Twelve neutrons in the 0j15/2 shell with a schematic force: bounds on the lowest I = 20 level

Twelve neutrons occupy one j = 15/2 orbit, a finite basis of 16 states. In MeV,
H = −2 n₀ − n₄ + 3 n₈ − n₁₀ + 2 n₁₂ + 3 n₁₄,
where n_J counts the pairs of angular momentum J = 0, 2, …, 14. Bound E, the lowest of the two levels with total spin I = 20.

Bounds are rounded outwards (lower ones down, upper ones up). Gaps and percentages come from the printed numbers.

⟨H⟩ depends only on the mean n_J ≥ 0, so minimizing it under any conditions that every state obeys bounds E from below. There are 12·11/2 = 66 pairs, so E ≥ 66·(−2) = −132. Written as a sum over pairs, I² fixes X = 6 n₂ + 20 n₄ + 42 n₆ + 72 n₈ + 110 n₁₀ + 156 n₁₂ + 210 n₁₄ at I(I + 1) + 12·10·j(j + 1) = 420 + 7650 = 8070. These sum rules give −33.60, at n₁₀ = 579/10 and n₁₄ = 81/10.

The square of the rank-k multipole operator (k = 2, …, 15) can't be negative. Recoupled into pairs, it is G_k = 12 + 2 Σ R_k(J) n_J ≥ 0, with R_k(J) = −16{15/2 15/2 J; 15/2 15/2 k} (a 6j symbol). The four holes form pairs too. In a channel of w = 2J + 1 states, reordering the operators counts h_J = n_J + w(1 − 2·12/16) ≥ 0 of them, so n₀ ≥ 1/2, n₂ ≥ 5/2, n₄ ≥ 9/2, n₆ ≥ 13/2, n₈ ≥ 17/2, n₁₀ ≥ 21/2, n₁₂ ≥ 25/2 and n₁₄ ≥ 29/2. With v particles unpaired (the seniority), the quasi-spin Casimir gives n₀ = (12 − v)(6 − v)/32. Only v = 4 occurs here, so n₀ = 1/2.

Of these 23 inequalities the minimum violates 13. Each step imposes the violated one that raises the bound most. Only the closest runners-up are named, and bounds come from the unrounded minima.
1. G₁₁ ≈ 12 − 2 n₀ + 1.0073 n₂ − 0.7545 n₄ + 0.5643 n₆ − 0.1978 n₈ − 0.6286 n₁₀ − 0.1167 n₁₂ − 0.0035 n₁₄ is −24.4 there. Imposing G₁₁ ≥ 0 gives E ≥ 21.53, at n₂ ≈ 10.68, n₁₀ ≈ 36.10 and n₁₄ ≈ 19.21. In its place, n₈ ≥ 17/2 would give 13.32, G₆ (which was −26) would give 1.79 and G₂ (which was −41) would give −1.10.
2. Imposing n₈ ≥ 17/2 gives E ≥ 55.62, at n₂ ≈ 8.20, n₈ = 17/2, n₁₀ ≈ 29.44 and n₁₄ ≈ 19.86. In its place, G₁₀ (which was −22) would give 48.11, G₆ (which was −17) would give 36.01 and n₄ ≥ 9/2 would give 33.29.
3. Imposing n₄ ≥ 9/2 gives E ≥ 67.39, at n₂ ≈ 7.34, n₄ = 9/2, n₈ = 17/2, n₁₀ ≈ 22.65 and n₁₄ ≈ 23.01. In its place, G₁₀ (which was −10) would give 66.69.
4. G₆ = 12 + (125970 n₀ + 21242 n₂ − 55590 n₄ + 4802 n₆ + 39882 n₈ − 36270 n₁₀ + 16354 n₁₂ − 38870 n₁₄)/62985 is −11.4 there. Imposing G₆ ≥ 0 gives E ≥ 77.04, at n₂ ≈ 5.89, n₄ = 9/2, n₈ = 17/2, n₁₀ ≈ 17.63, n₁₂ ≈ 14.77 and n₁₄ ≈ 14.71. In its place, n₁₂ ≥ 25/2 would give 75.56.
5. Imposing n₀ ≥ 1/2 gives E ≥ 78.32, at n₀ = 1/2, n₂ ≈ 6.22, n₄ = 9/2, n₈ = 17/2, n₁₀ ≈ 16.89, n₁₂ ≈ 12.95 and n₁₄ ≈ 16.44. In its place, G₂ (which was −2.1) would give 77.66.
6. Imposing n₆ ≥ 13/2 gives E ≥ 78.72, at n₀ = 1/2, n₂ ≈ 1.62, n₄ = 9/2, n₆ = 13/2, n₈ = 17/2, n₁₀ ≈ 15.38, n₁₂ ≈ 12.88 and n₁₄ ≈ 16.11. In its place, G₅ (which was −6.5) would give 78.64.
7. Imposing n₂ ≥ 5/2 gives E ≥ 82.16, at n₀ ≈ 1.84, n₂ = 5/2, n₄ = 9/2, n₆ = 13/2, n₈ = 17/2, n₁₀ ≈ 13.40, n₁₂ ≈ 8.03 and n₁₄ ≈ 20.73. In its place, G₂ (which was −2.1) would give 79.34.
8. Imposing n₁₂ ≥ 25/2 gives E ≥ 82.80, at n₀ = 1/2, n₂ = 5/2, n₄ = 9/2, n₆ = 13/2, n₈ = 17/2, n₁₀ = 69/5, n₁₂ = 25/2 and n₁₄ = 86/5. In its place, G₅ (which was −8.7) would give 82.52.
Now all 23 hold, and G₁₁ and G₆ are no longer tight. The linear program's multipliers give a certificate, in which no term after the first is negative in this sector. Using Σ n_J = 66,
H = 82.8 + 5.52 h₈ + 3.6 h₄ + 3.4 h₀ + 3.72 h₆ + 5.16 h₂ + 1.16 h₁₂ + 0.04 (X − 8070) ≥ 82.8.
Leaving out one group at a time, the linear program falls to 75.53 without the hole pairs, and can spare seniority, the even-rank G_k or the odd-rank G_k.

Trial states in this sector bound E from above. One of greatest G₂, with n_J ≈ 0.50, 2.50, 4.50, 7.38, 8.70, 11.39, 13.74, 17.30, gives E ≤ 88.59. The best I = 20 vector in 5 determinants (10 ms), with n_J ≈ 0.50, 2.50, 4.50, 6.79, 8.83, 12.21, 13.68, 16.98, gives E ≤ 87.09. The best vector's excess of 4.29 MeV over 82.80 comes from the certificate's terms (multiplier times value in the unrounded state), led by 5.52·0.331 for h₈ (43%), 1.16·1.18 for h₁₂ (32%) and 3.72·0.292 for h₆ (25%).

For O of the form a†a†a† (T1) or a†a†a (T2), the three-body terms of O†O + OO† ≥ 0 cancel, which leaves 40 matrix conditions on the n_J, of size ≤ 8. Step 8 violates nine, above all T2 at rank 9/2. That one implies −65 n₀ − 21 n₂ + 18 n₄ + 64 n₆ + 4 n₈ − 26 n₁₀ + 91 n₁₂ − 76 n₁₄ ≥ 0, where step 8 has −83, and this cut alone gives 83.48. With all 40, a minimum (uncertified) has n_J ≈ 0.50, 2.50, 4.50, 6.50, 8.50, 12.95, 14.07, 16.48.
conditions | E ≥ | gap | time
sum rules | −33.60 | 2414% | <1 ms
linear program | 82.80 | 86% | 4 ms
+ T1 | 82.80 | 86% | 30 ms
+ T2 | 84.61 | 50% | 80 ms
Gaps to the upper bound are shares of the 5 MeV spread of the pair energies. So 84.61 ≤ E ≤ 87.09 MeV, with the lower bound from the T2 row, whose own certificate isn't printed.

Nearby spins have these numbers of levels, two lower bounds and upper bound.
I | levels | linear program | + T1, T2 | E ≤
16 | 4 | 77.15 | 80.43 | 84.31
17 | 2 | 78.24 | 81.35 | 84.43
18 | 3 | 79.68 | 82.34 | 85.07
19 | 1 | 81.20 | 83.39 | 90.83
20 | 2 | 82.80 | 84.61 | 87.09
21 | 1 | 84.48 | 86.12 | 88.35
22 | 1 | 86.32 | 87.72 | 92.29
24 | 1 | 90.48 | 91.76 | 91.99
A further trial vector, of unrestricted spin, puts the ground state at or below 74.41. Run on all 23 possible spins, listed or not, the linear program leaves I ≤ 12 for it, the least bound among the rest being 74.80 at I = 13. Adding T1 and T2 leaves I = 0, 2, 4, 6 or 8, the least bound among the rest being 74.57 at I = 3.